Bazley's bounds for two charged anyons with statistics parameter 2/3 in a trap

Two anyons in a plane gain the phase exp(iπα), α = 2/3, on exchange, and their wavefunction vanishes at contact. They have H = ½(p₁² + p₂² + r₁² + r₂²) + V in oscillator units, with V = 8/r at distance r. E is the second level with relative angular momentum α and an unexcited centre of mass.

Bounds are rounded outwards (lower ones down, upper ones up). Gaps and other percentages come from the printed numbers.

Write the state as f(r) times the free r^(2/3) exp(−r²/4). On f, H = 8/3 + K + V, and means ⟨…⟩ have the weight r^(7/3) exp(−r²/2). Here Krᵏ = k rᵏ − k(k + 4/3) rᵏ⁻², so Kr² = −20/3 + 2r² and Kr⁴ = −(64/3)r² + 4r⁴. ⟨Krᵏ⟩ = 0 and ⟨r⟩ = μ = √2 Γ(13/6)/Γ(5/3) ≈ 1.695560 give ⟨r⁻¹⟩ = (3/7)μ, ⟨r²⟩ = 10/3, ⟨r³⟩ = (13/3)μ, ⟨r⁴⟩ = 160/9, ⟨r⁵⟩ = (247/9)μ, ⟨r⁶⟩ = 3520/27, ⟨r⁷⟩ = (6175/27)μ, ⟨r⁸⟩ = 98560/81 and ⟨r⁹⟩ = (191425/81)μ.

K has eigenfunctions f₀ = 1, f₁ = 1 − (3/10)r² and f₂ = 1 − (3/5)r² + (9/160)r⁴, at 0, 2 and 4, and ⟨f₁²⟩ = ⟨1 − (3/5)r² + (9/100)r⁴⟩ = 1 − 2 + 8/5 = 3/5 and ⟨f₂²⟩ = ⟨1 − (6/5)r² + (189/400)r⁴ − (27/400)r⁶ + (81/25600)r⁸⟩ = 1 − 4 + 42/5 − 44/5 + 77/20 = 9/20. If P projects on the first n, Schwarz's inequality gives Bazley's V ≥ P(PV⁻¹P)⁻¹P. K plus this smaller operator is an n × n matrix with all other levels untouched, so its levels are lower bounds. V⁻¹ = r/8 needs
⟨f₀|r|f₀⟩ = ⟨r⟩ = μ
⟨f₀|r|f₁⟩ = ⟨r − (3/10)r³⟩ = μ − (13/10)μ = −(3/10)μ
⟨f₁|r|f₁⟩ = ⟨r − (3/5)r³ + (9/100)r⁵⟩ = μ − (13/5)μ + (247/100)μ = (87/100)μ
⟨f₀|r|f₂⟩ = ⟨r − (3/5)r³ + (9/160)r⁵⟩ = μ − (13/5)μ + (247/160)μ = −(9/160)μ
⟨f₁|r|f₂⟩ = ⟨r − (9/10)r³ + (189/800)r⁵ − (27/1600)r⁷⟩ = μ − (39/10)μ + (5187/800)μ − (247/64)μ = −(441/1600)μ
⟨f₂|r|f₂⟩ = ⟨r − (6/5)r³ + (189/400)r⁵ − (27/400)r⁷ + (81/25600)r⁹⟩ = μ − (26/5)μ + (5187/400)μ − (247/16)μ + (7657/1024)μ = (20673/25600)μ.
Normalized, V⁻¹ ≈ [[0.2119, −0.08209, −0.01777], [−0.08209, 0.3073, −0.1124], [−0.01777, −0.1124, 0.3803]], which is inverted before rounding.
For n = 2, inverting and adding K gives [[5.263, 1.406], [1.406, 5.629]], with second eigenvalue 5.446 + √(0.183² + 1.406²) ≈ 6.864. Merging all its eigenvalues, 4.028 and 6.864, with the untouched 4, 6, … leaves E − 8/3 ≥ 4.028.
For n = 3, inverting and adding K gives [[5.456, 1.739, 0.769], [1.739, 6.202, 1.323], [0.769, 1.323, 7.056]], with second eigenvalue 5.813 < 6, so E − 8/3 ≥ 5.812.

From above, ⟨1/r − (3/10)r⟩ = (3/7)μ − (3/10)μ = (9/70)μ and ⟨1/r − (3/5)r + (9/100)r³⟩ = (3/7)μ − (3/5)μ + (39/100)μ = (153/700)μ give the Ritz matrix [[5.8133, 2.2515], [2.2515, 6.9413]], with second eigenvalue 6.3773 + √(0.564² + 2.2515²) ≈ 8.698. Here are the bounds on E − 8/3, with gaps relative to V's shift of this level, about 3.82.
n | lower | upper | gap
2 | 4.028 | 8.699 | 122%
3 | 5.812 | 5.853 | 1.1%
4 | 5.81527 | 5.81619 | 0.024%
8 | 5.81543 | 5.81602 | 0.015%
16 | 5.81555 | 5.81584 | 0.0076%
32 | 5.81565 | 5.81577 | 0.0031%
The last step divides the gap by 0.0076/0.0031 ≈ 2.5 ≈ 2^1.3, and 74% of the rest is the lower bound's, measured from the middle of the final enclosure. Even functions miss the cusp f′(0)/f(0) = 24/7. Inner projections and Rayleigh–Ritz on 8 powers of r, odd ones included (30 ms), give 5.81573830683 ≤ E − 8/3 ≤ 5.81573830688. Altogether 8.48240497349 ≤ E ≤ 8.48240497355.